Matching powers in a factorization for a quartic potential in three dimensions

(a) A particle in three dimensions has H = −∇² + V with V = r⁴/4 − r³/2 + r²/4 − 9r/2 (ħ²/2m = 1). E₀ is its lowest energy with angular momentum ℓ = 3. Choose the factorization so as to cancel as much of V as possible. Does it give E₀ exactly?
(b) As in (a), with V = r⁴/4 − r³ + r² − 9r/2.
(c) As in (a), with V = r⁴/4 − 3r³/2 + 9r²/4 − 9r/2.

Bounds are rounded outwards (lower ones down, upper ones up). Gaps and percentages come from the rounded numbers as printed.

(a) Writing ψ = r³Yf(r), with Y a spherical harmonic, makes f a radial function in 9 dimensions, with ∇²f = f″ + 8f′/r and weight r⁸.

For real W(r), integrating ‖f′ + Wf‖² by parts gives H = A†A + U, with A = d/dr + W and U = V + div W − W², where div W = W′ + 8W/r (it is enough to treat f that vanish near r = 0). As A†A ≥ 0, E₀ ≥ inf U, and a number lies under U if the difference can be written with no negative term. Take W = ar² + br, and cancel the coefficients in U of
  r⁴: 1/4 − a² = 0, take a = 1/2
  r³: −2ab − 1/2 = −b − 1/2 = 0, so b = −1/2

With W = r²/2 − r/2,
  div W = 5r − 9/2 and W² = r⁴/4 − r³/2 + r²/4
  U = r/2 − 9/2
  U + 9/2 = r/2 ≥ 0
so E₀ ≥ −9/2 = −4.5, though not with equality, as U isn't constant.

It pays to cancel less. For W = r²/3,
  div W = 10r/3 and W² = r⁴/9
  U = 5r⁴/36 − r³/2 + r²/4 − 7r/6
  U + 103/27 = 5r⁴/36 − r³/2 + r²/4 − 7r/6 + 103/27 = (r − 8/3)²(5r²/36 + 13r/54 + 691/1296) + (17/1296)(r − 4/3)² ≥ 0
so E₀ ≥ −103/27 > −3.82.

Upper bound. The mean energy of any trial state is at least E₀. The state f = e^(−a²r²/2) has ⟨rⁿ⁺²⟩/⟨rⁿ⟩ = (n + 9)/(2a²) and ⟨r⟩ = 128/(35√π·a), and kinetic energy 9a²/2. So ⟨H⟩ = 9a²/2 + 99/(16a⁴) − 64/(7√π·a³) + 9/(8a²) − 576/(35√π·a), which has a minimum near a = 0.916, and a = 9/10 gives E₀ ≤ 729/200 + 6875/729 − 64000/(5103√π) + 25/18 − 128/(7√π) < −2.92.

So −3.82 ≤ E₀ ≤ −2.92, a gap of 19% of the height above the bottom of the well (4.84). Numerically (uncertified) E₀ ≈ −3.317. On the same scale the lower bounds −4.50 and −3.82 miss it by 24% and 10%, and the upper by 8.2%.

(b) Take W = ar² + br, and cancel the coefficients in U of
  r⁴: 1/4 − a² = 0, take a = 1/2
  r³: −2ab − 1 = −b − 1 = 0, so b = −1

With W = r²/2 − r,
  div W = 5r − 9 and W² = r⁴/4 − r³ + r²
  U = r/2 − 9
  U + 9 = r/2 ≥ 0
so E₀ ≥ −9, though not with equality, as U isn't constant.

It pays to cancel less. For W = 23r²/50 − 21r/25,
  div W = 23r/5 − 189/25 and W² = 529r⁴/2500 − 483r³/625 + 441r²/625
  U = 24r⁴/625 − 142r³/625 + 184r²/625 + r/10 − 189/25
  U + 23/3 = r(r − 19/6)²(24r/625 + 2/125) + (4/375)(r − 17/6)² + 71/3375 ≥ 0
so E₀ ≥ −23/3 > −7.667.

Upper bound. Take f = φ = r¹⁶ e^(−7r), so that f′/φ = 16/r − 7. Averaging over the normalized φ², ⟨rⁿ⁺¹⟩/⟨rⁿ⟩ = (n + 41)/14, so ⟨1/r²⟩ = 49/390, ⟨1/r⟩ = 7/20, ⟨r⟩ = 41/14, ⟨r²⟩ = 123/14, ⟨r³⟩ = 5289/196 and ⟨r⁴⟩ = 58179/686. Then
  kinetic = ⟨49 − 224/r + 256/r²⟩ = 49 − 392/5 + 6272/195 = 539/195
  potential = ⟨r⁴/4 − r³ + r² − 9r/2⟩ = 58179/2744 − 5289/196 + 123/14 − 369/28 = −27921/2744
and E₀ ≤ 539/195 − 27921/2744 < −7.411.

So −7.667 ≤ E₀ ≤ −7.411, a gap of 6.7% of the height above the bottom of the well (3.80). Numerically (uncertified) E₀ ≈ −7.5593. On the same scale the lower bounds −9.000 and −7.667 miss it by 38% and 2.8%, and the upper by 3.9%.

(c) Take W = ar² + br, and cancel the coefficients in U of
  r⁴: 1/4 − a² = 0, take a = 1/2
  r³: −2ab − 3/2 = −b − 3/2 = 0, so b = −3/2

With W = r²/2 − 3r/2,
  div W = 5r − 27/2 and W² = r⁴/4 − 3r³/2 + 9r²/4
  U = r/2 − 27/2
  U + 27/2 = r/2 ≥ 0
so E₀ ≥ −27/2 = −13.5, though not with equality, as U isn't constant.

It pays to cancel less. For W = 9r²/20 − 13r/10,
  div W = 9r/2 − 117/10 and W² = 81r⁴/400 − 117r³/100 + 169r²/100
  U = 19r⁴/400 − 33r³/100 + 14r²/25 − 117/10
  U + 95/8 = 19r⁴/400 − 33r³/100 + 14r²/25 + 7/40 = (19/400)(r² − 66r/19 − 1/3)² + (211/11400)(r − 627/211)² + 191/30384 ≥ 0
so E₀ ≥ −95/8 = −11.875.

Upper bound. Take f = φ = r²⁷ e^(−9r), so that f′/φ = 27/r − 9. Averaging over the normalized φ², ⟨rⁿ⁺¹⟩/⟨rⁿ⟩ = (n + 63)/18, so ⟨1/r²⟩ = 162/1891, ⟨1/r⟩ = 9/31, ⟨r⟩ = 7/2, ⟨r²⟩ = 112/9, ⟨r³⟩ = 3640/81 and ⟨r⁴⟩ = 40040/243. Then
  kinetic = ⟨81 − 486/r + 729/r²⟩ = 81 − 4374/31 + 118098/1891 = 4455/1891
  potential = ⟨r⁴/4 − 3r³/2 + 9r²/4 − 9r/2⟩ = 10010/243 − 1820/27 + 28 − 63/4 = −13573/972
and E₀ ≤ 4455/1891 − 13573/972 < −11.608.

So −11.875 ≤ E₀ ≤ −11.608, a gap of 8.1% of the height above the bottom of the well (3.31). Numerically (uncertified) E₀ ≈ −11.7226. On the same scale the lower bounds −13.500 and −11.875 miss it by 54% and 4.6%, and the upper by 3.5%.